Five particles of charge −1 and three of charge 2 in a parabolic dot, at coupling 0.01

In the 3D continuum and in oscillator units, H = Σ (pᵢ² + rᵢ²)/2 + 0.01Σ qᵢqⱼ/rᵢⱼ, with each pair counted once, q = −1 for five particles and q = 2 for three, and no exchange symmetry imposed. Bound the lowest energy E.

Final and intermediate bounds are rounded outwards (lower ones down, upper ones up). Gaps come from the printed numbers.

1. Hall and Post's identity. Σ pᵢ² = ((Σ pᵢ)² + Σ (pᵢ − pⱼ)²)/8, and the same holds for positions. A pair has r = rᵢⱼ, −i∇ = (pᵢ − pⱼ)/2 and g = 4qᵢqⱼ times the coupling. H is the centre of mass, at 3/2, plus 1/4 of a sum over pairs of h = −∇² + r²/4 + g/r, with g = 0.04 for ten −− pairs, 0.16 for three ++ pairs and −0.08 for 15 +− pairs. Replacing each h by its lowest level bounds E from below. That is an s level, so only s levels count here. At g = 0 the first two are 3/2 and 7/2. In the first, ⟨1/r⟩ = √(2/π), which is between 0.79788 and 0.79789, ⟨r⟩ is twice that, and 1/r has the variance 1 − 2/π < 0.3634.

2. Shared kinetic energy and Bazley. An attraction can take a share t of the kinetic energy, which makes a hydrogen atom at −g²/(4t) and leaves an oscillator scaled by √(1 − t). By Cauchy–Schwarz, a repulsion lifts the lowest level by at least g/⟨r⟩, up to the next s level (Bazley).
g = 0.04: h ≥ 1.5 + min(0.04/(2·0.79789), 2) ≥ 1.525066
g = 0.16: h ≥ 1.5 + min(0.16/(2·0.79789), 2) ≥ 1.600264
g = −0.08: h ≥ 1.5·√0.954 − 0.08²/(4·0.046) ≥ 1.430311
So E ≥ 3/2 + (5/2)·1.525066 + (3/4)·1.600264 + (15/4)·1.430311 ≥ 11.87652.

3. Temple's inequality. In the ground state at g = 0, h has the mean 3/2 + g√(2/π) and the variance g²(1 − 2/π). If the mean is below the second s level, the lowest is at least mean − variance/(second − mean). A repulsion only raises levels, and for an attraction, Weyl's inequality bounds the second s level by the oscillator's second plus the atom's first.
g = 0.04: the second s level is at least 3.5, and the mean is between 1.531915 and 1.531916, so h ≥ 1.531915 − 0.3634·0.04²/(3.5 − 1.531916) ≥ 1.531619.
g = 0.16: the second s level is at least 3.5, and the mean is between 1.627661 and 1.627662, so h ≥ 1.627661 − 0.3634·0.16²/(3.5 − 1.627662) ≥ 1.622692.
g = −0.08: the second s level is at least 3.5·√0.97 − 0.08²/(4·0.03) ≥ 3.393, and the mean is between 1.436169 and 1.436170, so h ≥ 1.436169 − 0.3634·0.08²/(3.393 − 1.436170) ≥ 1.434980.
So E ≥ 3/2 + (5/2)·1.531619 + (3/4)·1.622692 + (15/4)·1.434980 ≥ 11.92724.

4. A squeezed Gaussian. Any state's mean energy bounds E from above. Take the ground state without charges, and multiply the variance of each relative (Jacobi) mode by some u, which makes its energy 0.75(u + 1/u). A pair whose variance is multiplied by s has ⟨1/r⟩ = √(2/π)/√s. A like pair has its group's factor. The variance of a +− pair comes from each particle's offset from its group's centre, with the share (n − 1)/(2n) for a group of n, and the rest from the centres' separation. Take u = 1 for the four modes within the negative charges, 1 for the two modes within the positive charges and 0.98 for the motion of one sign against the other. A +− pair's variance is then multiplied by 0.4 + 1/3 + (4/15)·0.98 = 373/375.
The relative oscillators give 0.75·(4·(1 + 1) + 2·(1 + 1) + 0.98 + 1/0.98) ≤ 10.500307, and the charges 0.01·√(2/π)·(10 + 12 − 30/√(373/375)) ≤ −0.064471. So E ≤ 3/2 + 10.500307 − 0.064471 ≤ 11.93584.

Result: 11.92724 ≤ E ≤ 11.93584. Relative to the attraction in the free ground state, 15·0.02·√(2/π) ≈ 0.239, the gaps are 24.8% (shared kinetic energy and Bazley) and 3.6% (Temple). So the charges lower the energy from 12.

Second case. H = Σ (pᵢ² + rᵢ²)/2 + 0.03Σ qᵢqⱼ/rᵢⱼ, with each pair counted once, q = −1 for five particles and q = 2 for three, and no exchange symmetry imposed.

1. Hall and Post's identity. H is the centre of mass, at 3/2, plus 1/4 of a sum over pairs of h = −∇² + r²/4 + g/r, with g = 0.12 for ten −− pairs, 0.48 for three ++ pairs and −0.24 for 15 +− pairs.

2. Shared kinetic energy and Bazley.
g = 0.12: h ≥ 1.5 + min(0.12/(2·0.79789), 2) ≥ 1.57519
g = 0.48: h ≥ 1.5 + min(0.48/(2·0.79789), 2) ≥ 1.80079
g = −0.24: h ≥ 1.5·√0.87 − 0.24²/(4·0.13) ≥ 1.28833
So E ≥ 3/2 + (5/2)·1.57519 + (3/4)·1.80079 + (15/4)·1.28833 ≥ 11.6198.

3. Temple's inequality.
g = 0.12: the second s level is at least 3.5, and the mean is between 1.59574 and 1.59575, so h ≥ 1.59574 − 0.3634·0.12²/(3.5 − 1.59575) ≥ 1.59299.
g = 0.48: the second s level is at least 3.5, and the mean is between 1.88298 and 1.88299, so h ≥ 1.88298 − 0.3634·0.48²/(3.5 − 1.88299) ≥ 1.83120.
g = −0.24: the second s level is at least 3.5·√0.91 − 0.24²/(4·0.09) ≥ 3.178, and the mean is between 1.30850 and 1.30851, so h ≥ 1.30850 − 0.3634·0.24²/(3.178 − 1.30851) ≥ 1.29730.
So E ≥ 3/2 + (5/2)·1.59299 + (3/4)·1.83120 + (15/4)·1.29730 ≥ 11.7207.

4. A squeezed Gaussian. Take u = 1 for the four modes within the negative charges, 1 for the two modes within the positive charges and 0.94 for the motion of one sign against the other. A +− pair's variance is then multiplied by 0.4 + 1/3 + (4/15)·0.94 = 0.984.
The relative oscillators give 0.75·(4·(1 + 1) + 2·(1 + 1) + 0.94 + 1/0.94) ≤ 10.50288, and the charges 0.03·√(2/π)·(10 + 12 − 30/√0.984) ≤ −0.19730. So E ≤ 3/2 + 10.50288 − 0.19730 ≤ 11.8056.

Result: 11.7207 ≤ E ≤ 11.8056. Relative to the attraction in the free ground state, 15·0.06·√(2/π) ≈ 0.718, the gaps are 25.9% (shared kinetic energy and Bazley) and 11.8% (Temple). So the charges lower the energy from 12.

Third case. H = Σ (pᵢ² + rᵢ²)/2 + 0.06Σ qᵢqⱼ/rᵢⱼ, with each pair counted once, q = −1 for five particles and q = 2 for three, and no exchange symmetry imposed.

1. Hall and Post's identity. H is the centre of mass, at 3/2, plus 1/4 of a sum over pairs of h = −∇² + r²/4 + g/r, with g = 0.24 for ten −− pairs, 0.96 for three ++ pairs and −0.48 for 15 +− pairs.

2. Shared kinetic energy and Bazley.
g = 0.24: h ≥ 1.5 + min(0.24/(2·0.79789), 2) ≥ 1.65039
g = 0.96: h ≥ 1.5 + min(0.96/(2·0.79789), 2) ≥ 2.10158
g = −0.48: h ≥ 1.5·√0.74 − 0.48²/(4·0.26) ≥ 1.06881
So E ≥ 3/2 + (5/2)·1.65039 + (3/4)·2.10158 + (15/4)·1.06881 ≥ 11.2101.

3. Temple's inequality.
g = 0.24: the second s level is at least 3.5, and the mean is between 1.69149 and 1.69150, so h ≥ 1.69149 − 0.3634·0.24²/(3.5 − 1.69150) ≥ 1.67991.
g = 0.96: the second s level is at least 3.5, and the mean is between 2.26596 and 2.26597, so h ≥ 2.26596 − 0.3634·0.96²/(3.5 − 2.26597) ≥ 1.99456, and step 2's value stays.
g = −0.48: the second s level is at least 3.5·√0.83 − 0.48²/(4·0.17) ≥ 2.849, and the mean is between 1.11701 and 1.11702, so h ≥ 1.11701 − 0.3634·0.48²/(2.849 − 1.11702) ≥ 1.06866, and step 2's value stays.
So E ≥ 3/2 + (5/2)·1.67991 + (3/4)·2.10158 + (15/4)·1.06881 ≥ 11.2839.

4. A squeezed Gaussian. Take u = 0.99 for the four modes within the negative charges, 1 for the two modes within the positive charges and 0.89 for the motion of one sign against the other. A +− pair's variance is then multiplied by 0.4·0.99 + 1/3 + (4/15)·0.89 = 29/30.
The relative oscillators give 0.75·(4·(0.99 + 1/0.99) + 2·(1 + 1) + 0.89 + 1/0.89) ≤ 10.51050, and the charges 0.06·√(2/π)·(10/√0.99 + 12 − 30/√(29/30)) ≤ −0.40512. So E ≤ 3/2 + 10.51050 − 0.40512 ≤ 11.6054.

Result: 11.2839 ≤ E ≤ 11.6054. Relative to the attraction in the free ground state, 15·0.12·√(2/π) ≈ 1.44, the gaps are 27.5% (shared kinetic energy and Bazley) and 22.3% (Temple). So the charges lower the energy from 12.